Sturmian bounds for H₁₂¹¹⁺ as a truncated tetrahedron

Nuclei 1–12 (charge 1) are 3 from the origin along the permutations of (3,1,1) with an even number of signs changed. They are held fixed. An electron in ℝ³, at distances r₁, …, r₁₂ from them, has H = −½Δ − 1/r₁ − … − 1/r₁₂ in atomic units. We enclose its ground energy E.

Bounds are rounded outwards (lower ones down, upper ones up). Gaps come from the printed bounds.

The point group Td makes all 12 sites equivalent. The table gives the distances Rᵢⱼ, the potential of the other charges Zⱼ, and ⟨H⟩ (rounded up) in each nucleus's own 1s orbital. Distances, overlaps and matrices are shown rounded, but used unrounded.
site | to 1–12 | Σ Zⱼ/Rᵢⱼ | 1s energy
1 | 2.56 (×3), 4.43 (×4), 5.12 (×2), 5.72 (×2) | 2.82 | −3.28
Site 1 gives E ≤ −3.28, and merging all 12 units of charge gives E ≥ −72.

In the inner product of −½Δ + k²/2, k/rᵢ = Σₙ Pᵢₙ/n, where Pᵢₙ projects on the n² Sturmians of shell n about site i (hydrogen orbitals, all with exponent k). So H ≥ −k²/2 exactly when K = Σ ZᵢPᵢₙ/n is at most k (Birman–Schwinger). Past shell N, replacing 1/n by 1/(N+1) raises K and gives a lower bound on E, while replacing it by 0 gives an upper bound. As Σₙ Pᵢₙ = 1, either leaves a finite matrix.

For N = 1, K ≤ 6 + ½Σ ZᵢPᵢ₁, and that sum's nonzero eigenvalues are those of Mᵢⱼ = S(Rᵢⱼ)Zⱼ, with the overlap S(R) = (1+kR)e^(−kR). For a positive v, the top one lies between the least and greatest (Mv)ᵢ/vᵢ (Collatz–Wielandt). At k = 6.6, S(2.56) = 8.3×10⁻⁷ and the rest are under 0.0005. Each row sums to 1 + 3×8.3×10⁻⁷ + …, which unrounded is at most 1.001. So K ≤ 6 + 1.001/2 ≤ 6.6, and E ≥ −21.78.
For the upper bound, K ≥ Σ ZᵢPᵢ₁. At k = 1.4, S(2.56) = 0.127, S(4.43) = 0.015, S(5.12) = 0.0063 and S(5.72) = 0.0030. Each row sums to 1 + 3×0.127 + 4×0.015 + 2×0.0063 + 2×0.0030, which unrounded is at least 1.459. So K reaches 1.459 ≥ 1.4, and E ≤ −0.98.

More shells, with k tuned, give these bounds in interval arithmetic. Only functions invariant under Td are needed, as the ground state is positive.
N | functions | tail 12/(N+1) | lower | upper | gap/(−E) | time
1 | 1 | 6 | −21.2 | −1.0 | 535% | 30 ms
2 | 4 | 4 | −10.9 | −1.4 | 252% | 30 ms
3 | 10 | 3 | −7.04 | −2.00 | 133% | 50 ms
4 | 20 | 12/5 | −5.19 | −2.54 | 70% | 60 ms
6 | 56 | 12/7 | −3.95 | −3.42 | 14% | 50 ms
8 | 120 | 4/3 | −3.805 | −3.717 | 2.3% | 80 ms
12 | 364 | 12/13 | −3.783 | −3.768 | 0.40% | 0.4 s
16 | 816 | 12/17 | −3.7796 | −3.7743 | 0.14% | 2.5 s
20 | 1540 | 4/7 | −3.7787 | −3.7762 | 0.066% | 6.4 s
From N = 12 to 20 the gap falls like N^−3.5. The upper bound passes site 1's −3.28 by N = 6. An uncertified Ritz calculation in 552 Gaussians gives −3.7776.

A cut only misprices the weight beyond it. Here, uncertified, are the N = 20 trial state's weights ⟨Pᵢₙ⟩ in percent, the Gaussians' ⟨1/rᵢ⟩ = −∂E/∂Zᵢ, and the same derivative of the N = 2 lower bound.
site | n=1 | 2 | 3 | 4 | 5 | 6 | 7 | n>7 | ⟨1/rᵢ⟩ | at N=2
1 | 2.4 | 5.2 | 10.0 | 15.8 | 19.2 | 18.4 | 14.8 | 14.2 | 0.340 | 1.81
So ⟨−½Δ⟩ ≈ −3.778 + 12×0.340 ≈ 0.30.

Multiplying every length by t, at N = 16, with the nuclear repulsion U ≥ 16.89/t:
t | E | gap/(−E) | E + U at least
0.25 | [−12.7988, −12.7966] | 0.017% | 54.7
0.5 | [−7.0753, −7.0727] | 0.037% | 26.7
0.75 | [−4.9163, −4.9127] | 0.073% | 17.6
1 | [−3.7796, −3.7743] | 0.14% | 13.1
1.25 | [−3.0794, −3.0710] | 0.27% | 10.4
1.5 | [−2.608, −2.593] | 0.58% | 8.65
2 | [−2.028, −1.988] | 2.0% | 6.41